Effective mass along ∇z from the ground state's density, in a tetragonal lattice with space group P4/mcc

In the infinite continuum, H = −∇² + (∇²√ρ)/√ρ has ground state √ρ, where

ρ = 1 + 0.4 C₁ + 0.4 C₂
C₁ = cos x + cos y
C₂ = sin 2x sin y cos z − sin x sin 2y cos z

The coordinates are the phases of the reciprocal basis vectors, in which ∇² = ∂x² + ∂y² + 0.25∂z². For small k along ∇z the lowest band is φ|k|². Bound φ = m/m*, which is also a mean-field condensate's superfluid fraction at this density.

Bounds are rounded outwards (lower ones down, upper ones up). Percentages come from the printed numbers.

For periodic u, the state √ρ exp(iκ(z + u)) has energy κ²J, where J = ⟨ρ|∇(z + u)|²⟩ is a mean over the cell. The best u is exact to order κ², so φ = min J/0.25. Subdividing the cell proves 0.19 ≤ ρ ≤ 1.81, so φ ≥ 0.19. By Cauchy–Schwarz, any conserved current also gives a lower bound. A uniform one gives φ ≥ 1/⟨1/ρ⟩ ≥ 0.74, and straight streamlines (Leggett) the mean of each line's harmonic mean, φ ≥ 0.95. At fixed z, ρ averages to 1, so no u(z) improves on φ ≤ 1.

Any u has a residual r = ∇·ρ∇(z + u), and correcting it would lower J by exactly ⟨r (−∇·ρ∇)⁻¹ r⟩. Replacing ρ there by its extremes puts the minimum between J − R/0.19 and J − R/1.81, where R = ⟨r (−∇²)⁻¹ r⟩. These nine waves are needed, with −∇²f = tf:

wave | t | mean square
f₁ = sin 2x sin y sin z − sin x sin 2y sin z | 5.25 | 1/4
f₂ = sin 2z | 1 | 1/2
f₃ = cos x cos y sin 2z | 3 | 1/8
f₄ = cos 2x sin 2z + cos 2y sin 2z | 5 | 1/2
f₅ = sin 3x sin y sin z − sin x sin 3y sin z | 10.25 | 1/4
f₆ = cos 3x cos y sin 2z + cos x cos 3y sin 2z | 11 | 1/4
f₇ = cos 4x sin 2z + cos 4y sin 2z | 17 | 1/2
f₈ = cos 3x cos 3y sin 2z | 19 | 1/8
f₉ = cos 4x cos 2y sin 2z + cos 2x cos 4y sin 2z | 21 | 1/4

∇z·∇C₁ = 0 and ∇z·∇C₂ = −0.25 f₁. So u = 0 has r = −0.1 f₁ and R = 0.1²×(1/4)/5.25 ≈ 0.0004762, giving 0.9899 ≤ φ ≤ 0.9990. Next vary u in f₁.

−∇·(C₁∇f₁) = (29/8) f₅
−∇·(C₂∇f₁) = (1/8) f₂ − (3/8) f₃ − (5/16) f₄ + (11/8) f₆ − (17/16) f₇ − (19/8) f₈ + (21/16) f₉

With coefficient c₁, J = 0.25 + 0.05 c₁ + 1.3125 c₁². Near its minimum, u = −0.019 f₁ has J ≈ 0.249524 and
r = −0.00025 f₁ + 0.00095 f₂ − 0.00285 f₃ − 0.002375 f₄ + 0.02755 f₅ + 0.01045 f₆ − 0.008075 f₇ − 0.01805 f₈ + 0.009975 f₉.
Then R ≈ 2.76×10⁻⁵ (its largest parts being 67% from f₅, 9.0% from f₆ and 7.8% from f₈), so 0.99751 ≤ φ ≤ 0.99804. The best u has the symmetry of ∇z·∇ρ, and all such waves up to a cutoff give:

symmetrized waves in u | J/0.25 ≤ | φ ≥ | φ ≤ | width/(1 − φ) | time
7 with t ≤ 5.25 | 0.99809 | 0.99752 | 0.99804 | 26% | 0.9 ms
16 with t ≤ 10 | 0.99809 | 0.99753 | 0.99804 | 25% | 0.8 ms
37 with t ≤ 17.25 | 0.997986 | 0.997893 | 0.997976 | 4.1% | 1 ms
82 with t ≤ 29.25 | 0.997966 | 0.997954 | 0.997965 | 0.54% | 2 ms
184 with t ≤ 51 | 0.99796347 | 0.99796236 | 0.99796336 | 0.049% | 3 ms
410 with t ≤ 86 | 0.99796321 | 0.99796314 | 0.99796321 | 0.0034% | 8 ms

So 1.00204094 ≤ m*/m ≤ 1.00204102. Second order in ρ − 1 gives 1 − 0.0004762/0.25, which is provably too high, by about 6.5% of 1 − φ. Along ∇x, φ lies in [0.88660, 0.88668], so that direction is heavier.

Changing the modulation gives:

ρ | second order | certified φ
1 + 0.2 C₁ + 0.2 C₂ | 0.99952 | [0.99951, 0.99952]
1 + 0.4 C₂ | 0.99810 | [0.99805, 0.99806]
1 + 0.4 C₁ | 1 | 1